Slicing a valley into transverse oscillators

(a) A particle in two dimensions has H = −∇² + V with V = x⁴ + 3x² + (y − x/4)² (ħ²/2m = 1). E₀ is its lowest energy. Bound E₀ from below by solving for y at fixed x, and from above by a trial state.
(b) As in (a), with V = x⁴ + 3x² + 16(y − x/4)².

Bounds are rounded outwards (lower ones down, upper ones up). Gaps and percentages come from the rounded numbers as printed.

(a) At fixed x the y oscillator has energy at least 1. So E₀ is at least the lowest level of a particle on the line, for which now V = x⁴ + 3x² + 1. Its ground state is even, so work on x > 0. For real W(x), integrating ‖ψ′ + Wψ‖² by parts gives H = A†A + U, with A = d/dx + W and U = V + W′ − W² (W(0) = 0 leaves no boundary term). As A†A ≥ 0, E₀ ≥ inf U, and a number lies under U if the difference can be written with no negative term.

With W = ax, U = x⁴ + (3 − a²)x² + a + 1, and inf U is largest near a = 1.88. For W = 11x/6,
  W′ = 11/6 and W² = 121x²/36
  U = x⁴ − 13x²/36 + 17/6
  U − 14/5 = x⁴ − 13x²/36 + 1/30 = (x² − 13/72)² + 19/25920 ≥ 0
so E₀ ≥ 14/5 = 2.8.

With W = bx² + ax, U = (1 − b²)x⁴ − 2abx³ + (3 − a²)x² + 2bx + a + 1, and inf U is largest near a = 1.87 and b = 0.177. For W = 5x²/32 + 15x/8,
  W′ = 5x/16 + 15/8 and W² = 25x⁴/1024 + 75x³/128 + 225x²/64
  U = 999x⁴/1024 − 75x³/128 − 33x²/64 + 5x/16 + 23/8
  U − 1655/576 = (x − 2/3)²(999x²/1024 + 183x/256 + 1/256) ≥ 0
so E₀ ≥ 1655/576 > 2.873.

Upper bound, in the plane. Under ψ², let x and y − κx/4 be independent Gaussians with variances α and β, and means 0. The Gaussian has ⟨H⟩ = 1/(4α) + 1/(4β) + κ²/(64β) + 3α² + 3α + β + α(1 − κ)²/16, and α = 6/25, β = 13/25 and κ = 8/25 give E₀ ≤ 25/24 + 25/52 + 1/325 + 558/625 + 13/25 + 867/125000 < 2.946.

So 2.873 ≤ E₀ ≤ 2.946, a gap of 2.5% of the zero-point energy. Numerically (uncertified) E₀ ≈ 2.9406. On the same scale the lower bounds 2.800 and 2.873 miss it by 4.8% and 2.3%, and the upper by 0.18%. The problem on the line has its level near 2.9305, so slicing causes 15% of the best lower bound's miss.

(b) At fixed x the y oscillator has energy at least 4. So E₀ is at least the lowest level of a particle on the line, for which now V = x⁴ + 3x² + 4.

With W = ax, U = x⁴ + (3 − a²)x² + a + 4, and inf U is largest near a = 1.88. For W = 9x/5,
  W′ = 9/5 and W² = 81x²/25
  U = x⁴ − 6x²/25 + 29/5
  U − 3616/625 = x⁴ − 6x²/25 + 9/625 = (x² − 3/25)² ≥ 0
so E₀ ≥ 3616/625 > 5.785.

With W = bx² + ax, U = (1 − b²)x⁴ − 2abx³ + (3 − a²)x² + 2bx + a + 4, and inf U is largest near a = 1.87 and b = 0.177. For W = x²/8 + 15x/8,
  W′ = x/4 + 15/8 and W² = x⁴/64 + 15x³/32 + 225x²/64
  U = 63x⁴/64 − 15x³/32 − 33x²/64 + x/4 + 47/8
  U − 117/20 = 63x⁴/64 − 15x³/32 − 33x²/64 + x/4 + 1/40 = x(x − 2/3)²(63x/64 + 27/32) + (5/32)(x − 2/5)² + x²/64 ≥ 0
so E₀ ≥ 117/20 = 5.85.

Upper bound, in the plane. The Gaussian has ⟨H⟩ = 1/(4α) + 1/(4β) + κ²/(64β) + 3α² + 3α + 16β + α(1 − κ)², and α = 7/30, β = 1/8 and κ = 2/3 give E₀ ≤ 15/14 + 2 + 1/18 + 259/300 + 2 + 7/270 < 6.017.

So 5.850 ≤ E₀ ≤ 6.017, a gap of 2.8% of the zero-point energy. Numerically (uncertified) E₀ ≈ 6.0121. On the same scale the lower bounds 5.785 and 5.850 miss it by 3.8% and 2.7%, and the upper by 0.082%. The problem on the line has its level near 5.9305, so slicing causes 50% of the best lower bound's miss.